A moment hierarchy for spins 1/2 on a polyhedron of 6 triangles, 6 quadrilaterals, 6 pentagons and 2 hexagons

All 24 sites have spin s = 1/2. H = Σ J Sᵢ·Sⱼ over 42 bonds:
J = 1 on the path 1–2–…–24, 1–6, 1–15, 2–16, 3–6, 3–20, 3–21, 4–18, 5–13, 6–8, 7–12, 9–15, 10–15, 11–13, 13–18, 14–17, 16–22, 16–23, 18–24, 19–24
It has 1.7×10⁷ states and 12 site symmetries. Enclose its ground-state energy E₀.

Bounds are rounded outwards (lower ones down, upper ones up). Gaps and percentages come from the printed bounds.

Luttinger–Tisza. As a matrix, J + diag(μ) ⪰ 0 for μ = 3 on {1,2,4,5,14,17}, 3.5 on {3,6,13,15,16,18} and 2 on {7…12,19…24}. Then H + ½Σ μSᵢ² is a sum of squares, and E₀ ≥ −½Σ μ s(s+1) = −½(6×3×0.75 + 6×3.5×0.75 + 12×2×0.75) ≥ −23.625. With s² instead, unentangled states have ⟨H⟩ ≥ −7.875.

Or split H into solvable pieces and their symmetry images, and add up the minima. S(A) sums the spins on the sites A:
  0.5 S₃·S(2,4,6,20,21) ≥ −0.5×(1/2)×(5/2 + 1) = −0.875 [6 images]
  0.5 S₁·S(2,6,15) ≥ −0.5×(1/2)×(3/2 + 1) = −0.625 [6 images]
  0.5 S₇·S(6,8,12) ≥ −0.5×(1/2)×(3/2 + 1) = −0.625 [12 images]
Pairs in several pieces get their full J: 2×0.5 = 1 on 1–2, 1–6, 3–6, 3–20, 7–8, 7–12 (and pairs equivalent by symmetry). So E₀ ≥ −6×0.875 − 6×0.625 − 12×0.625 = −16.5. Luttinger–Tisza's optimum would make 0.5 S₁·S(2,6,15) ≈ −1.12, below its minimum.

Singlets on 1–2, 3–4, 5–13, 6–8, 7–12, 9–15, 10–11, 14–17, 16–23, 18–24, 19–20, 21–22 give E₀ ≤ −12×0.75 = −9.

Matrix-product states of spin 0 keeping 10, 30, 100 and 300 multiplets (8 s) certify E₀ ≤ −12.772, −12.854, −12.855 and −12.855. From below, minimize ⟨H⟩ over moments that obey ⟨O†O⟩ ≥ 0 for O in a growing span of operators, and two commutator conditions that any ground state meets. Quadratics are Sᵢ·Sⱼ, Sᵢ×Sⱼ and the symmetric traceless tensors SᵢᵃSⱼᵇ. Gaps are relative to the best trial energy, −12.855:
  the identity and the 24 spins, which is Luttinger–Tisza with the best μ (31 moments, <0.1 s): E₀ ≥ −23.625, gap 84%
  + quadratics on the 42 bonds (255 moments, 0.1 s): E₀ ≥ −13.662, gap 6.3%
  + quadratics on 126 pairs within distance 2 (1494 moments, 4 s): E₀ ≥ −13.499, gap 5.0%
  + ⟨[H, Sᵢ·Sⱼ×Sₖ]⟩ = 0 on connected sites (1494 moments, 3 s): E₀ ≥ −13.474, gap 4.8%
  + ⟨[O†, [H, O]]⟩ ≥ 0 on bonds (1494 moments, 3 s): E₀ ≥ −13.374, gap 4.0%
So −0.5573 ≤ E₀/24 ≤ −0.5356. Entanglement gains at least −7.875 + 12.855 = 4.98, and the enclosure's width, 0.519, is 10% of that.

The quadratics gain 10.126 in reaching −13.499. That bound falls to −13.526 (under 1% of the gain lost) without Sᵢ·Sⱼ, falls to −13.861 (4% of the gain lost) without Sᵢ×Sⱼ and falls to −13.517 (under 1% of the gain lost) without the tensors.

Uncertified mean ⟨Sᵢ·Sⱼ⟩ in the last relaxation (trial state in brackets), for 72 of the 276 pairs:
  distance 1: −0.449 (−0.450) on 3 pairs like 1–2, −0.360 (−0.348) on 12 pairs like 1–6, −0.372 (−0.434) on 3 pairs like 3–6, −0.121 (−0.052) on 12 pairs like 3–20, −0.334 (−0.367) on 6 pairs like 7–8, −0.524 (−0.535) on 6 pairs like 7–12
  distance 2: 0.211 (0.208) on 12 pairs like 1–3
  distance 3: −0.174 (−0.158) on 6 pairs like 1–4
  distance 4: 0.156 (0.118) on 6 pairs like 1–18
  distance 5: −0.026 (−0.004) on 6 pairs like 7–23
The pieces' gap of 28% arises as the trial state's unrounded correlations give 0.5 S₃·S(2,4,6,20,21) ≈ −0.62 against −0.875, 0.5 S₁·S(2,6,15) ≈ −0.57 against −0.625 and 0.5 S₇·S(6,8,12) ≈ −0.48 against −0.625.

With ⟨H⟩ at most the trial energy, quadratics and commutators certify that in any ground state ⟨Sᵢ·Sⱼ⟩, averaged over the 12 pairs like 3–20, is in [−0.256, −0.008], out of [−0.75, 0.25]. Likewise S(S+1) ≤ 7.1, so the total spin is at most 2.